Ground state of a quantum graph with two independent loops and five Dirichlet ends

The wires are AB, AH, BC, CD, CE, DF, EG, EI, FH, HI, AO, BO, DO, FO, IO of length 1. On each, the Hamiltonian is −d²/dx². At an end marked O, ψ = 0. At the vertices A to I, ψ is continuous and its outgoing slopes add up to zero. Bound the lowest level λ₁.

Bounds are rounded outwards (lower ones down, upper ones up), and the tabulated energies are rounded up. Gaps come from the printed bounds.

The total length is 15, and cutting EG would isolate a part from O, so rearrangement onto an interval with one free end gives λ₁ ≥ π²/900 ≥ 0.0109.

The torsion function w solves −w″ = 1. Its vertex values, named after the vertices, obey Σ(own − neighbour's)/ℓ = Σℓ/2, summed over a vertex's wires, of lengths ℓ:

6A − 2B − 2H = 3
−2A + 6B − 2C = 3
−2B + 6C − 2D − 2E = 3
−2C + 6D − 2F = 3
−2C + 6E − 2G − 2I = 3
−2D + 6F − 2H = 3
−2E + 2G = 1
−2A − 2F + 6H − 2I = 3
−2E − 2H + 6I = 3

So (A, B, C, D, E, F, G, H, I) = (177, 187, 270, 187, 322, 177, 360, 230, 222)/76.

wire | ℓ | w, with x from the first end | maximum | ∫w | ∫w²
AB | 1 | 177/76 + 12x/19 − x²/2 | 2.528 at x = 12/19 | 2.4781 | 6.14
AH | 1 | 177/76 + 91x/76 − x²/2 | 115/38 at H | 2.7610 | 7.66
BC | 1 | 187/76 + 121x/76 − x²/2 | 135/38 at C | 3.0899 | 9.65
CD | 1 | 135/38 − 45x/76 − x²/2 | 135/38 at C | 3.0899 | 9.65
CE | 1 | 135/38 + 45x/38 − x²/2 | 161/38 at E | 3.9781 | 15.87
DF | 1 | 187/76 + 7x/19 − x²/2 | 2.528 at x = 7/19 | 2.4781 | 6.14
EG | 1 | 161/38 + x − x²/2 | 90/19 at G | 4.5702 | 20.91
EI | 1 | 161/38 − 31x/38 − x²/2 | 161/38 at E | 3.6623 | 13.56
FH | 1 | 177/76 + 91x/76 − x²/2 | 115/38 at H | 2.7610 | 7.66
HI | 1 | 115/38 + 15x/38 − x²/2 | 3.104 at x = 15/38 | 3.0570 | 9.35
AO | 1 | 177/76 − 139x/76 − x²/2 | 2.329 at A | 1.2478 | 2.01
BO | 1 | 187/76 − 149x/76 − x²/2 | 2.461 at B | 1.3136 | 2.23
DO | 1 | 187/76 − 149x/76 − x²/2 | 2.461 at D | 1.3136 | 2.23
FO | 1 | 177/76 − 139x/76 − x²/2 | 2.329 at F | 1.2478 | 2.01
IO | 1 | 111/38 − 46x/19 − x²/2 | 111/38 at I | 1.5439 | 3.10

For a positive function, the least value of −w″/w is a lower bound (Barta), so λ₁ ≥ 1/max w ≥ 0.2111. As a trial state, w gives λ₁ ≤ ∫w/∫w² ≈ 38.592/118.17, at most 0.3266.

Grounding one more vertex (ψ = 0 there) gives a lowest level of at most λ₂. The new torsion function peaks at 4.100 for A, 3.812 for B, 90/37 for C, 3.812 for D, 2.04498 for E, 4.100 for F, 5/2 for G, 40/11 for H and 2.758 for I. With E grounded it has A = 29/17, B = 27/17, C = 53/34, D = 27/17, F = 29/17, G = 1/2, H = 69/34, I = 20/17 and peaks on AH and on FH, so Barta gives λ₂ ≥ 0.489.

The energy of w is 38.592/118.17 ≈ 0.3266, and its variance is 15/118.17 − 0.3266² ≈ 0.0203. Temple's bound is 0.3266 − 0.0203/(0.489 − 0.3266), so λ₁ ≥ 0.2016, no better than Barta's 0.2111. Each further step solves −v″ = w and replaces w by v. The table gives its energy and variance, and Temple's bound both with λ₂ ≥ 0.489 and with λ₂ ≥ 0.912, which an exact count of levels proves.

step | upper | variance | lower, with 0.489 | with 0.912 | smaller gap/upper | time so far
1 | 0.3266 | 0.0203 | 0.2016 | 0.2919 | 11% | <1 ms
2 | 0.31635 | 0.00075 | 0.3120 | 0.3150 | 0.43% | 2 ms
3 | 0.31528 | 8.6×10⁻⁵ | 0.31478 | 0.31513 | 0.048% | 4 ms
4 | 0.3151501 | 1.025×10⁻⁵ | 0.315091 | 0.315132 | 0.0057% | 6 ms